Entropy of a three-state model with anisotropic exclusions on the square lattice

Each site of the infinite square lattice is in one of the states a, b, c. Neighbours along x may not form the pairs bc or cc, and neighbours along y may not form the pairs aa, bb or cc, in either order. All allowed configurations have weight 1. Bound κ = lim Z^(1/N), where Z sums these weights on a rectangle of N sites with free boundaries. The entropy per site is ln κ.

Bounds are rounded outwards (lower ones down, upper ones up), and the gaps between them come from the printed numbers.

Let λₙ and μₙ be the growth factors of Z per row on an open strip and on a cylinder, with rows of n sites along x. Building Z column by column instead uses a matrix S that is symmetric, because the weights are mirror symmetric. Rayleigh's principle for S, with half of a strip as trial vector, gives κ^(n−m) ≥ λₙ/λₘ for odd m < n, and tr Sⁿ gives κⁿ ≤ μₙ for even n (Calkin–Wilf).

Each growth factor is the top eigenvalue of a transfer matrix T. Rows equivalent under spatial symmetry form one class. Entry (i, j) sums the weights of all rows of class j that can follow one of class i. Rows that are forbidden, or that nothing can follow, are left out.

Strip of 1, on a, b, c: T = [0 1 1; 1 0 1; 1 1 0], so λ₁ = 2.
Strip of 2, on aa, ab, ac, bb: T = [0 0 0 1; 0 1 1 0; 0 1 1 1; 1 0 2 0] has the characteristic factor x² − x − 4, so λ₂ = (1 + √17)/2 ≈ 2.5616. Closing it changes nothing, so μ₂ = λ₂.
Strip of 3, on aaa, aab, aac, aba, abb, aca, bab, bac, bbb, cac: T = [0 0 0 0 0 0 0 0 1 0; 0 0 0 0 1 0 0 0 0 0; 0 0 0 0 1 0 0 0 1 0; 0 0 0 0 0 0 1 2 0 1; 0 1 1 0 0 0 0 1 0 1; 0 0 0 0 0 0 1 2 1 1; 0 0 0 1 0 1 0 0 0 0; 0 0 0 1 1 1 0 0 0 0; 1 0 2 0 0 1 0 0 0 1; 0 0 0 1 2 1 0 0 1 0] maps (4, 3, 7, 14, 11, 18, 9, 12, 15, 19) to (15, 11, 26, 52, 41, 67, 32, 43, 55, 69), so 32/9 ≤ λ₃ ≤ 15/4. Numerically, λ₃ ≈ 3.6686.
Cylinder of 3, on aaa, aab, aac, abb, bbb: T = [0 0 0 0 1; 0 0 0 1 0; 0 0 0 1 1; 0 1 1 0 0; 1 0 3 0 0] has the characteristic factor x² − 5, so μ₃ = √5 ≈ 2.2361.
Strip of 4, on aaaa, aaab, aaac, aaba, aabb, aaca, abab, abac, abba, abbb, acab, acac, baab, baac, babb, bbac, bbbb, caac: T = [0 0 0 0 0 0 0 0 0 0 0 0 0 0 0 0 1 0; 0 0 0 0 0 0 0 0 0 1 0 0 0 0 0 0 0 0; 0 0 0 0 0 0 0 0 0 1 0 0 0 0 0 0 1 0; 0 0 0 0 0 0 0 0 0 0 0 0 0 0 1 1 0 0; 0 0 0 0 1 0 0 0 0 0 0 0 0 0 0 1 0 0; 0 0 0 0 0 0 0 0 0 0 0 0 0 0 1 1 1 0; 0 0 0 0 0 0 1 1 0 0 1 1 0 0 0 0 0 0; 0 0 0 0 0 0 1 1 0 0 1 1 0 0 1 1 0 0; 0 0 0 0 0 0 0 0 0 0 0 0 1 2 0 0 0 1; 0 1 1 0 0 0 0 0 0 0 1 1 0 1 0 0 0 1; 0 0 0 0 0 0 1 1 0 1 1 1 0 0 0 0 0 0; 0 0 0 0 0 0 1 1 0 1 1 1 0 0 1 1 1 0; 0 0 0 0 0 0 0 0 1 0 0 0 0 0 0 0 0 0; 0 0 0 0 0 0 0 0 1 1 0 0 0 0 0 0 0 0; 0 0 0 1 0 1 0 1 0 0 0 1 0 0 0 0 0 0; 0 0 0 1 1 1 0 1 0 0 0 1 0 0 0 1 0 0; 1 0 2 0 0 2 0 0 0 0 0 2 0 0 0 0 0 1; 0 0 0 0 0 0 0 0 1 2 0 0 0 0 0 0 1 0] maps (31, 21, 52, 46, 32, 77, 137, 183, 26, 109, 158, 235, 5, 26, 104, 136, 161, 78) to (161, 109, 270, 240, 168, 401, 713, 953, 135, 570, 822, 1223, 26, 135, 541, 709, 837, 405), so 109/21 ≤ λ₄ ≤ 168/32. Numerically, λ₄ ≈ 5.2065.
Cylinder of 4, on aaaa, aaab, aaac, aabb, abab, abac, abbb, acac, bbbb: T = [0 0 0 0 0 0 0 0 1; 0 0 0 0 0 0 1 0 0; 0 0 0 0 0 0 1 0 1; 0 0 0 1 0 0 0 0 0; 0 0 0 0 1 2 0 1 0; 0 0 0 0 1 2 1 1 0; 0 1 1 0 0 1 0 1 0; 0 0 0 0 1 2 2 1 1; 1 0 4 0 0 0 0 2 0] has the characteristic factor x³ − 6x² + 3x + 14, so μ₄ ≈ 4.7466.

Each eigenvalue lies between a Rayleigh quotient and the largest ratio (Tv)ᵢ/vᵢ of a positive vector (Collatz–Wielandt), and what follows uses those enclosures unrounded, or the exact values. The table takes the best m, and gives the least gap so far in ln κ over the entropy, Δ ≈ 0.381 per site.
n | m | κ ≥ | κ ≤ | gap/Δ | time
2 | 1 | 1.2807 | 1.6005 | 59% | <0.01 s
3 | 1 | 1.3543 | – | 44% | <0.01 s
4 | 3 | 1.4192 | 1.4761 | 10% | <0.01 s
5 | 3 | 1.4342 | – | 7.6% | <0.01 s
6 | 5 | 1.4513 | 1.4654 | 2.5% | 0.01 s
7 | 5 | 1.4553 | – | 1.8% | <0.01 s
8 | 7 | 1.4605 | 1.4641 | 0.65% | 0.1 s
9 | 7 | 1.4615 | – | 0.47% | 0.1 s
10 | 9 | 1.46299 | 1.46386 | 0.16% | 2 s
11 | 9 | 1.46323 | – | 0.11% | 1 s
12 | 11 | 1.46360 | 1.46383 | 0.041% | 15 s

Parity matters here: μ₃^(1/3) = 1.308 is below κ. Strips and cylinders with rows along y give 1.452 ≤ κ ≤ 1.466 up to n = 8.

Altogether 0.38089 ≤ ln κ ≤ 0.38106. With activities exp(∓0.05) for state a, μ₁₂ gives κ ≤ 1.43014 and κ ≤ 1.49843. By convexity, with κ ≥ 1.46360, its share ρ of the sites obeys 0.4625 ≤ ρ ≤ 0.4704.